Second-order bounds on the dipole moment μ_z of ketene

Ketene, H₂CCO, is planar (yz), with C–C′–O in that order along the twofold axis z. It has C–H = 1.09 Å, C–C′ = 1.32 Å, C′–O = 1.16 Å and ∠HCC′ = 120°. Ĥ is the Coulomb Hamiltonian of 10 electrons (12 more are frozen) in 9 orbitals: 7a₁² 1b₂² 1b₁² 2b₂² 2b₁² of Hartree–Fock (RHF) in cc-pVDZ, and the span of their 4 most occupied MP2 natural virtuals. Its rounded integrals define a finite-basis problem, not the continuum one. Energies are in Eh, with totals counted from E(RHF) = −151.740 Eh. The Fock levels are 7a₁ −0.676 (40% on C), 1b₂ −0.649 (29% on C), 1b₁ −0.641 (64% on O), 2b₂ −0.556 (43% on O), 2b₁ −0.360 (64% on C), 3b₂ 0.285 (59% on C′), 3b₁ 0.345 (53% on C′), 8a₁ 0.627 (46% on C) and 4b₂ 0.670 (48% on C). Percentages are uncertified weights of orbitals on sets of like atoms and, below, of vectors in excitations i → a of the RHF determinant (only the largest are listed).

ψ is the lowest of 1408 ¹A₁ states (in C₂v), and A is the dipole moment μ_z, Σqz over all charges q, about the centre of nuclear charge (in D). Operators are projected on these states. Enclose ⟨A⟩ in ψ with a width quadratic in the error of the trial states φ: configuration interaction with at most a given number of unpaired electrons, the seniority. A sharp floor under the second level may be used. Bounds are rounded outwards. Widths are taken from the printed bounds; other table entries, intermediate steps and diagnostics use unrounded values.

As exceptions, shares of the width and ratios quoted in the text come from the printed numbers. The bound s on the sine of φ's angle to ψ is rounded up.

The one-electron matrix of A has the rounded eigenvalues −5.98 (×2), −0.93, −0.66, 2.81, 5.49, 5.64, 5.68, 8.47, and the frozen electrons add −10.38. Filling the unrounded ones from either end with 5 pairs gives A₋ = −31.9 ≤ A ≤ A₊ = 45.8. The second ¹A₁ level (61% 2b₁ → 3b₁), rounded down, is β = 0.333. A verified Cholesky factorization of Ĥ − β plus a rank-one term proves that only ψ lies below it (this step needs the whole matrix, and is not timed below). Let E and a be the means in φ, r = (Ĥ − E)φ, σ = ‖r‖ and f = (A − a)φ. By Temple and Eckart, the sine of φ's angle to ψ is at most s = σ/√(σ² + (β − E)²).

For x ⊥ φ, subtracting [Ĥ, |x⟩⟨φ| − |φ⟩⟨x|] from A leaves ⟨A⟩ unchanged since ψ is an eigenstate (the hypervirial theorem). In φ, the mean becomes a′ = a − 2⟨r, x⟩ and the spread ρ = ‖f − Kx‖, where K is Ĥ − E projected off φ. Splitting ψ along and across φ then puts ⟨A⟩ between a′ ∓ 2sρ + s²(A∓ − a′ ∓ 2σ‖x‖), and solving Kx ≈ f removes the term linear in s.

Seniority 4 has E = −0.0940 and σ = 0.03979, so s = 0.03979/√(0.03979² + 0.4270²) ≈ 0.0928. It has a = −1.442, ‖f‖ = 6.065 and ⟨r, f⟩ = −0.00112. On f, K has mean 0.68850 and root mean square 0.72158, so the best multiple is x = (0.68850/0.72158²) f = 1.32 f, with ρ = 6.065×√(1 − (0.68850/0.72158)²) ≈ 1.8. With x minimizing ρ among m vectors f, Kf, …:
m | ms | ρ | ‖x‖ | a′ | 2sρ | lower | upper
0 | – | 6.06 | 0 | −1.442 | 1.13 | −2.9 | 0.1
1 | 14 | 1.81 | 8.02 | −1.439 | 0.337 | −2.1 | −0.6
2 | 29 | 1.26 | 8.71 | −1.430 | 0.234 | −2.0 | −0.7
4 | 48 | 0.443 | 9.59 | −1.433 | 0.0822 | −1.79 | −0.93
8 | 71 | 0.0924 | 9.80 | −1.433 | 0.0171 | −1.72 | −1.00
16 | 100 | 0.00200 | 9.82 | −1.433 | 0.000372 | −1.71 | −1.01
32 | 160 | 2.40×10⁻⁷ | 9.82 | −1.433 | 4.45×10⁻⁸ | −1.71 | −1.01

At m = 8 the bounds are −1.433 − 0.0171 − 0.00861×(30.47 + 0.78) and −1.433 + 0.0171 + 0.00861×(47.23 + 0.78). The two terms in ρ are then 4.8% of the width, against 75% at m = 0. The last x is 62% 2b₁ → 3b₁ and 24% 2b₂ → 3b₂, and its largest contributions to a′ − a are 0.0047 (7a₁ 2b₂ 2b₁ → 3b₂ 3b₁ 8a₁), 0.0035 (1b₂ 1b₁ 2b₂ → 3b₂ 3b₁ 4b₂) and −0.0033 (1b₂ 2b₂ 2b₁ → 3b₂ 3b₁ 4b₂).

Diagonalization gives −1.43, from which these errors are counted. Each row uses the first m within 15% of its best width, and the last column divides its width by 0.167, the distance from RHF's −1.599 to the uncertified true −1.432 (A₋ or A₊ marks a bound no better than that):
φ | dimension | σ | s | error of a | of the last a′ | width at m = 0 | m used | lower | upper | relative width
RHF | 1 | 0.388 | 0.760 | −0.17 | −0.081 | 67 | 1 | −29 | 35 | 380
seniority 0 | 126 | 0.302 | 0.631 | −0.21 | −0.0035 | 48 | 2 | −19 | 22 | 250
seniority 2 | 476 | 0.250 | 0.543 | −0.023 | −0.062 | 38 | 2 | −14 | 16 | 180
seniority 4 | 1036 | 0.0398 | 0.0928 | −0.0094 | −0.00064 | 3.0 | 8 | −1.72 | −1.00 | 4.3
seniority 6 | 1366 | 0.0173 | 0.0405 | −0.00078 | −0.00015 | 1.2 | 8 | −1.49 | −1.34 | 0.90

From seniority 0 to seniority 6, s falls 16-fold, the plain width 40-fold and the corrected one 270-fold. The RHF value, −1.599, is first excluded by seniority 6, and that proves that correlation in this space raises ⟨A⟩ by 0.10 to 0.26 D. ⟨A⟩ is negative, as seniority 4 is the first to prove. Of the uncertified shift, 0.167, changes of occupation (chiefly 1b₂ −0.027, 2b₂ −0.036, 2b₁ −0.034, 3b₂ +0.050 and 3b₁ +0.054) supply −0.018. The other 0.185 is off-diagonal, A_pq times the density matrix, with its largest terms from 1b₂–2b₂ (2×5.67×0.0156 ≈ 0.18), 1b₁–3b₁ (2×0.744×0.0427 ≈ 0.064) and 2b₁–3b₁ (2×3.56×(−0.00639) ≈ −0.045).

Changing C–H from 1.09 Å, with new orbitals, seniority 6 gives:
C–H | RHF | range | s | m | ρ | a′ | lower | upper
1.30 Å | −1.71 | [−31.3, 52.9] | 0.071 | 8 | 0.054 | −1.49 | −1.66 | −1.21
1.50 Å | −1.78 | [−33.8, 54.7] | 0.092 | 4 | 0.26 | −1.51 | −1.83 | −0.98
1.70 Å | −1.79 | [−35.4, 55.8] | 0.13 | 4 | 0.33 | −1.4 | −2.1 | −0.4